Quantum Max Cut on an open chain of 15

On 15 qubits, hᵢⱼ = (1 − SWAPᵢⱼ)/2 projects on a singlet. Bound the top eigenvalue λ of Σ hᵢⱼ over the 14 edges 1–2, 2–3, 3–4, 4–5, 5–6, 6–7, 7–8, 8–9, 9–10, 10–11, 11–12, 12–13, 13–14, 14–15.

Bounds are rounded outwards (lower ones down, upper ones up). Percentages come from the printed bounds, and the share of λ that the matching achieves is rounded down.

Any state's score bounds λ from below. A maximum cut, {1,3,5,7,9,11,13,15} | {2,4,6,8,10,12,14}, takes every edge, and scores 14/2 as a product state. Singlets on the matching 2–3, 4–5, 6–7, 8–9, 10–11, 12–13, 14–15 leave 1/4 on the other edges, and score 7 + 7/4 = 8.75.

From above, a star of d edges has Σh ≤ (d+1)/2, so the positive parts of 2⟨h⟩ − 1 form a fractional matching. Its dual, yᵢ + yⱼ ≥ 1 with y = 1 on {2,4,6,8,10,12,14} (0 elsewhere), gives λ ≤ (14 + 7)/2 = 10.5.

Squares of Hermitian operators are nonnegative, and expand by h² = h and {hᵢⱼ, hᵢₖ} = (hᵢⱼ + hᵢₖ − hⱼₖ)/2. Images are under (1 15)(2 14)(3 13)(4 12)(5 11)(6 10)(7 9).
  (3 − 2(h₁,₂ + h₂,₃))² = 9 − 6(h₁,₂ + h₂,₃) − 2h₁,₃, weight 1, 2 images
  (3 − 2(h₃,₄ + h₄,₅))² = 9 − 6(h₃,₄ + h₄,₅) − 2h₃,₅, weight 1, 2 images
  (3 − 2(h₅,₆ + h₆,₇))² = 9 − 6(h₅,₆ + h₆,₇) − 2h₅,₇, weight 1, 2 images
  (3 − 2(h₇,₈ + h₈,₉))² = 9 − 6(h₇,₈ + h₈,₉) − 2h₇,₉, weight 1
The weighted sum is ≥ 0, with constant 2×9 + 2×9 + 2×9 + 9 = 63. Dropping non-edges, each coefficient of −h should reach 6:
  1–2, 14–15: 6
  2–3, 13–14: 6
  3–4, 12–13: 6
  4–5, 11–12: 6
  5–6, 10–11: 6
  6–7, 9–10: 6
  7–8, 8–9: 6
So λ ≤ 63/6 = 10.5.

Diagonalization certifies 9.9169 ≤ λ ≤ 9.9170. Measured from the lower end, the stars are 5.9% off and these squares 5.9%. At level k of a hierarchy, a semidefinite program finds the best sum of squares of degree-k polynomials in Paulis or swaps:
  Pauli level 1 (56 moments): λ ≤ 14.0001, 41% off
  swap level 1 (2135 moments, 3 s): λ ≤ 10.0588, 1.4% off
  Pauli level 2 (2135 moments, 5 s): λ ≤ 9.9283, 0.11% off

Uncertified ⟨h⟩ at swap level 1 (in brackets, the top eigenstate), for one edge of each symmetry class: 0.87 (0.89) on 1–2, 0.59 (0.56) on 2–3, 0.77 (0.79) on 3–4, 0.66 (0.62) on 4–5, 0.74 (0.74) on 5–6, 0.69 (0.66) on 6–7, 0.72 (0.70) on 7–8. The relaxation puts 4.006 on the 10 pairs within {1…5}, where a total spin ≥ 1/2 allows (5 − 1)(5 + 3)/8 = 4. That constraint with its symmetry images gains almost nothing.

By the printed squares alone, the matching achieves 8.75/10.5 ≥ 83.3% of λ.